Ground state of 14 particles with the Coulomb repulsion 1/r on an open cylinder

14 identical classical particles lie on the cylinder ρ = 1, 0 ≤ z ≤ 2 (ρ is the distance from the z axis). Each of the 91 pairs adds v = 1/r, with r the straight-line distance. Enclose the lowest energy E₀ over all configurations.

Bounds, including the cost of any other n, are rounded outwards (lower ones down, upper ones up). Gaps come from the printed bounds.

The tangent in r² at r = 2.08 gives v ≥ 0.72115 − 0.055563r² (rounded outwards). All points lie in a ball of squared radius 2, so Σ_pairs r² ≤ 392, and E₀ ≥ 43.84. A regular 14-gon at ρ = 1 has the distances 0.445, 0.868, 1.247, 1.564, 1.802, 1.95, 2. Unrounded, they give v = 2.25, 1.15, 0.802, 0.640, 0.555, 0.513, 0.500, so E₀ ≤ 86.3.

The best of 600 numerical descents (point group D7d), with its particles grouped by place on the meridian, and with distances and energies from the unrounded positions:
particles | ρ | z | azimuths φ (°) | nearest r | Σv within
7 | 1 | 0 | 0 51 103 154 206 257 309 | 0.868 | 16.1334
7 | 1 | 2 | 26 77 129 180 231 283 334 | 0.868 | 16.1334
Pairs between rows add 20.4483. The total, verified and rounded up, gives E₀ ≤ 52.716.

Let K(x, x′) = Σ_m K_m(s, s′) cos m(φ − φ′), s being the place on the meridian. If each K_m is a positive semidefinite form in a few functions of s, then Σ_ij K, with i = j included, is a sum of squares. Subtracting it and sharing the one-body terms among the pairs gives E₀ ≥ 91 min [v − 2K(x, x′) + W(x) + W(x′)] with W = −K(x, x)/13. With functions adapted to the trial configuration above, a semidefinite program picks K at sampled positions, and the minimum is then bounded rigorously on small cells that cover all positions. Its dual, the relaxed optimum, is a pair distribution that no configuration need have. The table gives its (uncertified) particle count and mean z in zones cut midway between the rows above. Gaps are relative to 14a|v′(a)| = 16.1, with a = 0.868 the median nearest distance.
functions for m = 0, 1, … | relaxed optimum | lower bound | gap | seconds
3 2 1 | 7 at ≈0, 7 at 2 | 48.20 | 28% | 5.4
4 3 2 2 | 7 at 0.09, 7 at 1.91 | 51.52 | 7.4% | 5.1
5 4 4 3 2 2 | 7.21 at 0.08, 6.79 at 1.98 | 52.528 | 1.2% | 5.6
7 6 6 5 5 4 3 2 | 7.33 at 0.11, 6.67 at 1.98 | 52.695 | 0.13% | 6.7
9 8 8 8 7 7 6 6 5 3 2 | 7.4 at 0.11, 6.6 at 2 | 52.703 | 0.081% | 10

A harmonic costs nothing on a thin ring where its own sum vanishes. On the trial's first row of 7, the unrounded angles give Σ_ij cos m(φ − φ′) = 0, 0, 0, 0, 0, 0, 49, 0, 0, 0 for m = 1 to 10. Of the best kernel's gap of 0.013 (with shares from unrounded values), under 1% is the trial's Σ_ij K. Passing from sampled positions to whole cells loses 16%, and the rest is pairs above the minimum.

The number n of particles with z < 1 is 7 in the trial and 6.60 in the best kernel's relaxed optimum. Adding up the table's zones by their means would give 7.40, but the cut runs through a zone. Once n is fixed, pairs with two, one or no particles there can have separate minima. For n = 7 a new kernel gives 21 × 0.579156 + 49 × 0.579157 + 21 × 0.579154 ≥ 52.703. One more kernel is made for n = 0 to 6 together and one for n = 8 to 14 together (35 s in all), and each n takes the best bound from any kernel, the earlier ones included:
n | E, at least
0 to 4 | 53.099
5 | 52.930
6 | 52.757
7 | 52.703
8 | 52.754
9 | 52.927
10 to 14 | 53.100
Every ground state thus has n = 7, and any other n costs at least 0.038 more. In all, 52.703 ≤ E₀ ≤ 52.716, a gap of 0.081% against the tangent's 55%.